Ising model on the checkerboard lattice, with J₁, J₂, J₄, J₅ and h

The infinite checkerboard lattice consists of the integer points (x, y) with x + y odd, with metric R² = x² + y². Only symmetries that also keep the grid of points with x and y both even count. Each site has a spin σ = ±1, and H = Σ J σᵢσⱼ − Σ h σᵢ, counting each pair once, with couplings labelled by symmetry class.

class | R² | example | pairs per site
1 | 2 | (1,0) to (0,1) | 2
2 | 4 | (−1,0) to (1,0) | 1
4 | 10 | (3,0) to (0,1) | 4
5 | 16 | (−3,0) to (1,0) | 1

Bound the ground-state energy per site, E₀, for (J₁, J₂, J₄, J₅, h) = (3, −2, −1, 1, 4), (3, −1, −1, −1, 1), (6, −2, −1, 1, 19), (5, 2, 1, 1, 32) and (8, 3, −1, 1, 19).

With spatial averages M = ⟨σ⟩ and C = ⟨σᵢσⱼ⟩, the energy per site is E = 2J₁C₁ + J₂C₂ + 4J₄C₄ + J₅C₅ − hM. An inequality that holds in every state of a small cluster can be averaged over all the cluster's symmetry images. That makes it a linear constraint on these moments in any configuration, periodic or not. Below, a, b, c, … are the values on a cluster's sites, in order, and brackets give the classes of their pairs. Each step adds a constraint that the last optimum violates, and minimizes E again. The steps were picked from a wider search, with the final certificate known.

For (3, −2, −1, 1, 4), E = −4M + 6C₁ − 2C₂ − 4C₄ + C₅. Term by term, E ≥ −17 at the moments (M, C₁, C₂, C₄, C₅) = (1, −1, 1, 1, −1).
On the pair a (1,0), b (0,1) [in class 1], L₁ = ⟨(1−a)(1−b)⟩ = 1 − 2M + C₁ ≥ 0. It was −2 at the last optimum; now linear programming gives E ≥ −13 at (0, −1, 1, 1, −1).
On the triangle a (1,0), b (3,0), c (0,1) [ac in class 1; ab in 2; bc in 4], ⟨(a−b+c)²⟩ = 3 + 2C₁ − 2C₂ − 2C₄ ≥ 1, as the sum is odd, so L₂ = 1 + C₁ − C₂ − C₄ ≥ 0. It was −2; now E ≥ −9 at (0, −1, −1, 1, −1).
On (0,−1), (3,0), (0,1) [ac in 2; ab, bc in 4], (a−b+c)² ≥ 1 gives L₃ = 1 + C₂ − 2C₄ ≥ 0. It was −2; now E ≥ −23/3 at (0, −1, −1/3, 1/3, −1).
On (−1,0), (1,0), (0,1) [ac, bc in 1; ab in 2], (a+b+c)² ≥ 1 gives L₄ = 1 + 2C₁ + C₂ ≥ 0. It was −4/3; now E ≥ −7 at (1/4, −1/2, 0, 1/2, −1).
On (−3,0), (1,0) [in class 5], L₅ = ⟨(1−a)(1−b)⟩ = 1 − 2M + C₅ ≥ 0. It was −1/2; now E ≥ −13/2 at (1/4, −1/2, 0, 1/2, −1/2).
On the square a (0,−1), b (−1,0), c (1,0), d (0,1) [ab, ac, bd, cd in 1; ad, bc in 2], ⟨(a+b+c+d−1)²⟩ = 5 − 8M + 8C₁ + 4C₂ ≥ 1, so L₆ = 1 − 2M + 2C₁ + C₂ ≥ 0. It was −1/2; now E ≥ −6 at (0, −1/2, 0, 1/2, −1).
The certificate is E + 6 = (7/2)L₂ + (1/4)L₃ + (1/4)L₄ + L₅ + L₆, in which no term is negative. From above, a search of periodic cells suggests σ = −1 only where 3x + y ≡ 1, 3 mod 8 (8-site cell). Per cell 12 of 16, 4 of 8, 8 of 32 and 8 of 8 pairs are antiparallel, which matches the optimum, so E₀ = −6.
Relative to the ordering energy (a uniformly random configuration’s energy minus this one’s), 6, the gap went 183%, 117%, 50%, 28%, 17%, 8.3%, 0, and dropping one constraint reopens it to 117% (L₂), 5.6% (L₃), 10% (L₅) or 8.3% (L₆). Dropping just L₄ costs nothing. For general couplings the multipliers are (J₁ − J₂ − 2J₄)/2 on L₂, (J₂ − J₁ − 6J₄)/4 on L₃, (3J₁ + J₂ + 2J₄ + 4J₅ − 2h)/4 on L₄, J₅ on L₅ and (h − 2J₅)/2 on L₆. Varying h alone, the proof holds for 2 ≤ h ≤ 9/2.

For (3, −1, −1, −1, 1), E = −M + 6C₁ − C₂ − 4C₄ − C₅. With L₁ to L₆, E ≥ −6 at (0, −1/2, 0, 1/2, 1).
On (−3,0), (1,0), (0,1) [bc in 1; ac in 4; ab in 5], (b+c−a)² ≥ 1 gives L₇ = 1 + C₁ − C₄ − C₅ ≥ 0. It was −1; now E ≥ −5 at (0, −1/2, 0, 1/2, 0).
On a (0,−1), b (−1,0), c (1,0), d (3,0), e (0,1) [ab, ac, be, ce in 1; ae, bc, cd in 2; ad, de in 4; bd in 5], ⟨(a+b+c−d+e)²⟩ = 5 + 8C₁ + 2C₂ − 4C₄ − 2C₅ ≥ 1, so L₈ = 2 + 4C₁ + C₂ − 2C₄ − C₅ ≥ 0. It was −1; now E ≥ −22/5 at (2/5, −1/5, 1/5, 3/5, 1/5).
On a (0,−1), b (1,0), c (3,0), d (0,1) [ab, bd in 1; ad, bc in 2; ac, cd in 4], ⟨(a+b−c+d−1)²⟩ = 5 − 4M + 4C₁ − 4C₄ ≥ 1, so L₉ = 1 − M + C₁ − C₄ ≥ 0. It was −1/5; now E ≥ −13/3 at (1/3, −1/3, 1/3, 1/3, 1/3).
The certificate is E + 13/3 = (1/3)L₁ + (11/6)L₂ + (1/6)L₇ + (5/6)L₈ + (1/3)L₉. Take σ = −1 only where y ≡ 0 mod 3 (6-site cell). Per cell 8 of 12, 2 of 6, 8 of 24 and 2 of 6 pairs are antiparallel, which matches the optimum, so E₀ = −13/3.
Relative to the ordering energy, 13/3, the gap went 38%, 15%, 1.5%, 0, and dropping one constraint reopens it to 50% (L₂), 2.2% (L₇), 15% (L₈) or 1.5% (L₉). Dropping just L₁ costs nothing. As C₁ = −1/3 + (1/3)L₁ + (1/3)L₂ − (1/3)L₇ + (1/3)L₈ − (2/3)L₉, any configuration within ε of E₀ has −1/3 − 2ε ≤ C₁ ≤ −1/3 + ε.

For (6, −2, −1, 1, 19), E = −19M + 12C₁ − 2C₂ − 4C₄ + C₅. With L₁ to L₉, E ≥ −38/3 at (1/3, −1/3, 1/3, 1/3, −1/3).
On a (0,−1), b (2,−1), c (−1,0), d (1,0), e (3,0), f (0,1), g (2,1), k (1,2), add these lines, whose means follow the arrows:
  −2(c + e) − 3(d + f + g + k) → −16M
  3(fk + gk) + 2(ad + bd + cf + eg) + df + dg → 16C₁
  −2(cd + de) → −4C₂
  −2(ae + ak + bc + bk) → −8C₄
  2ce → 2C₅
  fg − dk → 0, in a further class 2′, with R² = 4
  2(ck + ek) − 2(ag + bf) → 0, in a further class 3, with R² = 8
Over 2⁸ states the least sum is −14, so L₁₀ = 7 − 8M + 8C₁ − 2C₂ − 4C₄ + C₅ ≥ 0. It was −2/3; now E ≥ −25/2 at (1/2, 0, 1/2, 1/2, 0).
The certificate is E + 25/2 = 7L₁ + (3/2)L₂ + (3/4)L₅ + (3/2)L₉ + (1/4)L₁₀. Take σ = −1 only at (0,−1), (3,0), (0,1), (1,4), with periods (4,4), (4,−4) (16-site 2√2×2√2 cell). Per cell 16 of 32, 4 of 16, 16 of 64 and 8 of 16 pairs are antiparallel, which matches the optimum, so E₀ = −25/2.
Relative to the ordering energy, 25/2, the gap went 1.3%, 0, and dropping one constraint reopens it to 44% (L₁), 4.0% (L₂), 12% (L₅), 1.7% (L₉) or 1.3% (L₁₀). The simpler choice of σ = −1 only where 2x − y ≡ 0, 5, 7 mod 12 (12-site cell) has moments (1/2, 0, 1/3, 1/2, 0), so the certificate's nonzero terms are L₂ = 1/6 and L₁₀ = 1/3, and it lies (3/2)·(1/6) + (1/4)·(1/3) = 1/3 above the lower bound.

For (5, 2, 1, 1, 32), E = −32M + 10C₁ + 2C₂ + 4C₄ + C₅. With L₁ to L₁₀, E ≥ −27 at (1, 1, −1, −1, 1).
On (3,0), (0,1) [in class 4], L₁₁ = ⟨(1−a)(1−b)⟩ = 1 − 2M + C₄ ≥ 0. It was −2; now E ≥ −17 at (2/3, 1/3, −1/3, 1/3, 1/3).
On (−1,0), (1,0) [in class 2], L₁₂ = ⟨(1−a)(1−b)⟩ = 1 − 2M + C₂ ≥ 0. It was −2/3; now E ≥ −16 at (1/2, 0, 0, 0, 0).
On the sites of L₈, ⟨(a+b+c+d+e−2)²⟩ = 9 − 20M + 8C₁ + 6C₂ + 4C₄ + 2C₅ ≥ 1, so L₁₃ = 4 − 10M + 4C₁ + 3C₂ + 2C₄ + C₅ ≥ 0. It was −1; now E ≥ −79/5 at (3/5, 1/5, 1/5, 1/5, 1/5).
On a (0,−1), b (2,−1), c (−1,0), d (1,0), e (3,0), f (0,1), g (−1,2), k (0,3), add:
  −2(b + g) − 4(a + c + d + e + f + k) → −28M
  ac + ad + bd + be + cf + df + fg + gk → 8C₁
  af + cd + de + fk → 4C₂
  ae + ag + bc + ck + dk + ef → 6C₄
  ak + ce → 2C₅
  ek − bg → 0, in a further class 6, with R² = 18
Over 2⁸ states the least sum is −12, so L₁₄ = 6 − 14M + 4C₁ + 2C₂ + 3C₄ + C₅ ≥ 0. It was −2/5; now E ≥ −47/3 at (2/3, 1/3, 1/3, 1/3, 1/3).
The certificate is E + 47/3 = (26/3)L₁ + (2/3)L₅ + 3L₁₁ + (4/3)L₁₂ + (1/3)L₁₄. Take σ = −1 only where y ≡ 1 mod 6 (6-site cell). Per cell 4 of 12, 2 of 6, 8 of 24 and 2 of 6 pairs are antiparallel, which matches the optimum, so E₀ = −47/3.
Relative to the ordering energy, 47/3, the gap went 72%, 8.5%, 2.1%, 0.85%, 0, and dropping one constraint reopens it to 12% (L₁), 8.5% (L₅), 13% (L₁₁), 3.4% (L₁₂) or 0.85% (L₁₄). For general couplings the multipliers are (2h − 2J₁ − 4J₂ − 16J₄ − 4J₅)/3 on L₁, (4J₅ + h − 4J₁ − 2J₂ − 8J₄)/6 on L₅, (h − 4J₁ − 2J₂ − 2J₅)/2 on L₁₁, (J₂ + h − 4J₁ − 8J₄ − 2J₅)/3 on L₁₂ and (4J₁ + 2J₂ + 8J₄ + 2J₅ − h)/6 on L₁₄. Varying h alone, the proof holds for 28 ≤ h ≤ 34. Below 28 the structure is beaten by σ = −1 only where y ≡ 1, 3 mod 6 (6-site cell), with moments (1/3, −1/3, 1/3, −1/3, 1/3). Above 34 it is beaten by σ = +1 everywhere, with moments (1, 1, 1, 1, 1).

For (8, 3, −1, 1, 19), E = −19M + 16C₁ + 3C₂ − 4C₄ + C₅. With L₁ to L₁₄, E ≥ −12 at (2/5, −1/5, 1/5, 2/5, −1/5).
On a (1,−2), b (0,−1), c (2,−1), d (−1,0), e (1,0), f (3,0), g (−2,1), k (0,1), l (2,1), m (4,1), o (−1,2), p (1,2), r (3,2), s (0,3), t (2,3), u (1,4), add:
  −3(e + k + l + p) − 5(a + g + m + u) − 6(b + c + d + f + o + r + s + t) → −80M
  4(bd + cf + ek + el + kp + lp + os + rt) + 3(ab + ac + dg + fm + go + mr + su + tu) + 2(be + ce + dk + fl + ko + lr + ps + pt) → 72C₁
  −(bk + cl + de + ef + ks + lt + op + pr) → −8C₂
  −(bf + bo + cd + cr + ds + ft + ot + rs) − 2(ak + al + bp + cp + dl + eg + em + es + et + fk + gp + kr + ku + lo + lu + mp) → −40C₄
  2(bs + ct + df + or) → 8C₅
  bc + do + fr + st − (ae + gk + lm + pu) → 0, in class 2′
  2(ad + af + bg + cm + gs + mt + ou + ru) − 2(bl + ck + dp + eo + er + fp + kt + ls) → 0, in class 3
  ag + am + gu + mu − (br + co + dt + fs) → 0, in class 6
Over 2¹⁶ states the least sum is −64, so L₁₅ = 8 − 10M + 9C₁ − C₂ − 5C₄ + C₅ ≥ 0. It was −1/5; now E ≥ −83/7 at (3/7, −1/7, 1/7, 3/7, −1/7).
The certificate is E + 83/7 = (12/7)L₁ + (2/7)L₅ + (26/7)L₆ + (3/7)L₉ + (5/7)L₁₅. Take σ = −1 only where 2x − y ≡ 0, 2 mod 7 (14-site cell). Per cell 16 of 28, 6 of 14, 16 of 56 and 8 of 14 pairs are antiparallel, which matches the optimum, so E₀ = −83/7.
Relative to the ordering energy, 83/7, the gap went 1.2%, 0, and dropping one constraint reopens it to 2.1% (L₁), 0.44% (L₅), 11% (L₆), 0.21% (L₉) or 1.2% (L₁₅). As C₄ = 3/7 + (1/7)L₁ − (1/7)L₅ + (1/7)L₆ − (12/7)L₉ + (1/7)L₁₅, any configuration within ε of E₀ has 3/7 − 4ε ≤ C₄ ≤ 3/7 + (1/5)ε.

The searches whose results were kept took 2 s.